Lower bounds from smaller clusters, for charges (−1, +2, +2, −2) of masses (3, 1, 1, 1)

Four point charges move in continuous three-dimensional space, with H = Σ pᵢ²/2mᵢ + Σᵢ<ⱼ qᵢqⱼ/rᵢⱼ and ħ = 1. Particles 1 to 4 have charges −1, +2, +2, −2 and masses 3, 1, 1, 1. E is the bottom of the spectrum, at zero total momentum, with identical particles symmetric in space. Labels such as 12 name groups of particles. Bound E by splitting H.

Bounds are rounded outwards (lower ones down, upper ones up), with each ν in the sums over pairs rounded down. Gaps, and percentages of them, come from the printed numbers.

If H is split into pieces, E is at least the sum of their ground energies. An attraction −g/r with kinetic energy νk²/2, where the momentum k is conjugate to the separation, has the ground energy −g²/(2ν). An isolated pair has ν = 1/mᵢ + 1/mⱼ:
attracting pairs | g | ν | energy alone
12, 13 | 2 | 4/3 | −1.5
24, 34 | 4 | 2 | −4

Drop the repulsions (14, 23) and divide each particle's kinetic energy equally among its attractions. Rounded down, the pairs get ν₁₂ = ν₁₃ = 2/3; ν₂₄ = ν₃₄ = 1, so E ≥ −½[2 × 4/(2/3) + 2 × 16/1] = −22.000. Better, particle 1 gives 0.5 to 12 and 0.5 to 13; 2 gives 0.39 to 12 and 0.61 to 24; 3 gives 0.39 to 13 and 0.61 to 34; 4 gives 0.5 to 24 and 0.5 to 34. Then ν₁₂ = ν₁₃ = 0.5566; ν₂₄ = ν₃₄ = 1.11, and E ≥ −½[2 × 4/0.5566 + 2 × 16/1.11] ≥ −21.601.

At zero total momentum p₁ can be eliminated, and any combination Σcₙpₙ with cⱼ − cᵢ = 1 (and c₁ = 0) is conjugate to the separation of i and j. A semidefinite program picks
k₁₂ = p₂ + 0.367p₃ + 0.533p₄, ν₁₂ = 0.81
k₁₃ = 0.367p₂ + p₃ + 0.533p₄, ν₁₃ = 0.81
k₂₄ = −0.478p₂ + 0.17p₃ + 0.522p₄, ν₂₄ = 1.601
k₃₄ = 0.17p₂ − 0.478p₃ + 0.522p₄, ν₃₄ = 1.601
To three decimals, Σνk² is 1.331p₂² + 1.331p₃² + 1.333p₄² + 0.669p₂·p₃ + 0.666p₂·p₄ + 0.666p₃·p₄, and twice the kinetic energy is 1.333p₂² + 1.333p₃² + 1.333p₄² + 0.667p₂·p₃ + 0.667p₂·p₄ + 0.667p₃·p₄. Unrounded, the latter minus the former is positive semidefinite. So E ≥ −½[2 × 4/0.81 + 2 × 16/1.601] ≥ −14.933.

A triple can also keep part of a repulsion. Each takes a positive part of the kinetic form, which fixes its three ν (rounded here, with their shares of the isolated values; the rest of each is spent in triples that lack that pair). Its energy is at least inf (hφ)/φ for its Hamiltonian h and any φ > 0 (Barta). Here log φ is a polynomial of 255 terms in compactified distances, and Bernstein expansions verify the infimum. With optimized shares:
123: potential −0.78/r₁₂ − 0.78/r₁₃ + 0.8/r₂₃, with ν₁₂ = 0.4301 (32%), ν₁₃ = 0.4301 (32%), ν₂₃ = 0.0635 (3.2%). Its pair 12 alone would have −0.7073, and the triple is above −0.7744.
124 (and likewise 134): potential −1.22/r₁₂ − 1.08/r₂₄ + 1/r₁₄, with ν₁₂ = 0.7555 (57%), ν₂₄ = 0.6287 (31%), ν₁₄ = 0.0535 (4.0%). Its pair 12 alone would have −0.9850, and the triple is above −1.2044.
234: potential −2.92/r₂₄ − 2.92/r₃₄ + 3.2/r₂₃, with ν₂₄ = 1.335 (67%), ν₃₄ = 1.335 (67%), ν₂₃ = 0.418 (21%). Its pair 24 alone would have −3.193, and the triple is above −3.2712.
So E ≥ −0.7744 − 2 × 1.2044 − 3.2712 ≥ −6.455.

From above, 200 correlated Gaussians give E ≤ −5.785, in ball arithmetic. Relative to that energy:
pieces | E ≥ | gap | seconds
pairs, equal shares | −22.000 | 280% | –
pairs, tuned shares | −21.601 | 273% | –
pairs, mixed momenta | −14.933 | 158% | 0.03
triples | −6.455 | 12% | 69
Thus −6.455 ≤ E ≤ −5.785, from the row for triples. Triples close 93% of the gap that pairs leave.

The rest is uncertified. The triples' own trial energies add up to −6.421, so up to about 5.1% of their gap comes from bounding them, and the rest from the splitting. With the repulsions dropped, the best triples would give about −14.5. In the Gaussian state the repulsion is 1.79 (14) and 3.17 (23), or 54% of the pairs' gap of 9.148. Each triple's mean in that state exceeds its bound. The last column is the loss, relative to |E|, of the best splitting without that triple and its copies.
triple | mean | excess, over all copies | loss without it
123 | −0.6470 | 0.1274 | 5.4%
124 (×2) | −1.0399 | 0.3290 | 41%
234 | −3.0588 | 0.2124 | 53%

The relaxations' optimal ⟨1/r⟩, beside the Gaussian state's:
pairs | coupling | pairs' optimum | triples' optimum | Gaussians
12, 13 | −2 | 2.47 | 1.3 | 1.19
14 | +2 | dropped | 0.85 | 0.896
23 | +4 | dropped | 0.69 | 0.793
24, 34 | −4 | 2.50 | 1.5 | 1.47